Order of two Bloch levels at Γ in a monoclinic lattice with space group P2₁/c

A particle in the infinite continuum has H = −∇² + V, with

V = −0.3 C₁ − 0.4 C₂ − 0.3 C₃
C₁ = cos x
C₂ = sin x sin y
C₃ = cos y cos z

The coordinates are the phases bᵢ·r of the cell's reciprocal basis, so ∇² = ∂x² + 0.5∂x∂z + 1.25∂y² + 1.5∂z², with energies in units of ħ²b₁²/2m. Reciprocal vectors G = (h, j, l) have integer entries, and |G|² = h² + 0.5hl + 1.25j² + 1.5l².

At Bloch vector k = (0, 0, 0), sector A is even under (x, y, z) → (x, −y + π, z + π), and odd under (−x, −y, −z). Sector B is even under (−x, y + π, −z + π) and (x, −y + π, z + π). Bound their lowest levels, E_A and E_B, and Δ = E_B − E_A.

Bounds are rounded outwards (lower ones down, upper ones up). Percentages, and bounds on Δ for this V, come from the printed numbers.

Term by term V ≥ −(0.3×1 + 0.4×1 + 0.3×1) = −1, and subdividing the cell proves V ≥ v = −0.626.

Sector A has symmetrized waves of kinetic energy 1, 1.25, 2.25, …, of which nine are needed.

function | kinetic energy t | mean square
f₁ = sin x | 1 | 1/2
f₂ = sin y | 1.25 | 1/2
f₃ = cos x sin y | 2.25 | 1/4
f₄ = sin(x − z) cos y | 3.25 | 1/4
f₅ = sin 2x | 4 | 1/2
f₆ = sin(x + z) cos y | 4.25 | 1/4
f₇ = cos 2x sin y | 5.25 | 1/4
f₈ = sin x cos 2y | 6 | 1/4
f₉ = sin 2y cos z | 6.5 | 1/4

C₁f₁ = (1/2) f₅
C₂f₁ = (1/2) f₂ − (1/2) f₇
C₃f₁ = (1/2) f₄ + (1/2) f₆
Vf₁ = −0.2 f₂ − 0.15 f₄ − 0.15 f₅ − 0.15 f₆ + 0.2 f₇
C₁f₂ = f₃
C₂f₂ = (1/2) f₁ − (1/2) f₈
C₃f₂ = (1/2) f₉
Vf₂ = −0.2 f₁ − 0.3 f₃ + 0.2 f₈ − 0.15 f₉

So f₁ has energy θ = 1, and squared couplings (after normalization) w₂ = 0.2² = 0.04, w₄ = 0.15²/2 = 0.01125, w₅ = 0.15² = 0.0225, w₆ = 0.15²/2 = 0.01125 and w₇ = 0.2²/2 = 0.02. Orthogonal to f₁ and f₂, H ≥ t + v ≥ 2.25 − 0.626 = 1.624. So E = 0.854 is a lower bound if the Schur complement of H − E on f₁ and f₂ is nonnegative. Each other function lowers that by at most the product of its couplings over t + v − E, which leaves 1/2 × [[a, b], [b, c]], with
a = 0.146 − 0.01125/1.77 − 0.0225/2.52 − 0.01125/2.77 − 0.02/3.77 ≥ 0.1213
c = 0.396 − 0.045/0.77 − 0.02/4.52 − 0.01125/5.02 ≥ 0.3308
b = −0.2
As a > 0 and ac ≥ b², E_A ≥ 0.854. From above, f₁ + u f₂ has energy (1 − 0.4 u + 1.25 u²)/(1 + u²), and u = 0.55 gives E_A ≤ 0.890.

Sector B starts at t = 0, 1, 2.25, …, of which eight are needed.

function | t | mean square
g₁ = 1 | 0 | 1
g₂ = cos x | 1 | 1/2
g₃ = sin x sin y | 2.25 | 1/4
g₄ = cos y cos z | 2.75 | 1/4
g₅ = cos(x − z) cos y | 3.25 | 1/4
g₆ = cos 2x | 4 | 1/2
g₇ = cos(x + z) cos y | 4.25 | 1/4
g₈ = sin 2x sin y | 5.25 | 1/4

C₁g₁ = g₂
C₂g₁ = g₃
C₃g₁ = g₄
Vg₁ = −0.3 g₂ − 0.4 g₃ − 0.3 g₄
C₁g₂ = (1/2) g₁ + (1/2) g₆
C₂g₂ = (1/2) g₈
C₃g₂ = (1/2) g₅ + (1/2) g₇
Vg₂ = −0.15 g₁ − 0.15 g₅ − 0.15 g₆ − 0.15 g₇ − 0.2 g₈

Here θ = 0, and w₂ = 0.3²/2 = 0.045, w₃ = 0.4²/4 = 0.04 and w₄ = 0.3²/4 = 0.0225. Keeping g₁ and g₂, with E = −0.077 below 2.25 − 0.626:
a = 0.077 − 0.04/1.701 − 0.0225/2.201 ≥ 0.0432
c = 0.5385 − 0.005625/2.701 − 0.01125/3.451 − 0.005625/3.701 − 0.01/4.701 ≥ 0.5295
b = −0.15
As a > 0 and ac ≥ b², E_B ≥ −0.077. From above, g₁ + u g₂ has energy (−0.3 u + 0.5 u²)/(1 + 0.5 u²), and u = 0.29 gives E_B ≤ −0.043.

So far −0.967 ≤ Δ ≤ −0.897, which already puts B lower. Now let P project on a sector's n functions of least kinetic energy, listed above or not. Ritz's upper bound ignores the rest. Schur's lower bound keeps the couplings to them, but lowers V to −0.626 among them. Aronszajn's lowers W = V + 0.626 ≥ 0 to WP(PWP)⁻¹PW, and also bounds the second level, which Temple's inequality needs.

sector | n | Ritz (upper) | Schur | Aronszajn | Temple | (upper − best lower)/splitting | time
A | 1 | 1.00 | 0.53 | 0.58 | −0.51 | 45% | 4 ms
A | 3 | 0.881 | 0.860 | 0.861 | 0.750 | 2.1% | 4 ms
A | 7 | 0.8688 | 0.8638 | 0.8638 | 0.8230 | 0.54% | 4 ms
A | 16 | 0.864440 | 0.864383 | 0.864384 | 0.863482 | 0.0060% | 5 ms
A | 37 | 0.8643888 | 0.8643874 | 0.8643874 | 0.8643507 | 0.00015% | 7 ms
B | 1 | 0.00 | −0.13 | −0.11 | −0.22 | 12% | 4 ms
B | 3 | −0.059 | −0.071 | −0.071 | −0.083 | 1.3% | 4 ms
B | 7 | −0.06791 | −0.06833 | −0.06832 | −0.06981 | 0.044% | 4 ms
B | 17 | −0.068252 | −0.068282 | −0.068282 | −0.068468 | 0.0032% | 5 ms
B | 41 | −0.06827973 | −0.06827981 | −0.06827981 | −0.06828066 | 8.6×10⁻⁶% | 7 ms

Hence −0.93266861 ≤ Δ ≤ −0.93266713, and B is lower. Among all the levels at this k (uncertified), E_A is band 2 and E_B is band 1.

First-order perturbation theory gives Δ = −1. Second order gives 1 − 0.04/0.25 − 0.01125/2.25 − 0.0225/3 − 0.01125/3.25 − 0.02/4.25 ≈ 0.8193 for A, which is provably too low, by about 4.8% of |Δ|. For B it gives 0 − 0.045/1 − 0.04/2.25 − 0.0225/2.75 ≈ −0.0710, which is provably too low, by about 0.29% of |Δ|.

With λV in place of V, the two unrounded second-order sums predict Δ ≈ −1 + 0.1097 λ².

λ | predicted | certified Δ
−1 | −0.890 | [−0.933, −0.932]
0.25 | −0.993 | [−0.994, −0.993]
0.5 | −0.973 | [−0.977, −0.976]
1 | −0.890 | [−0.933, −0.932]
2 | −0.561 | [−0.856, −0.855]
4 | 0.755 | [−0.774, −0.773]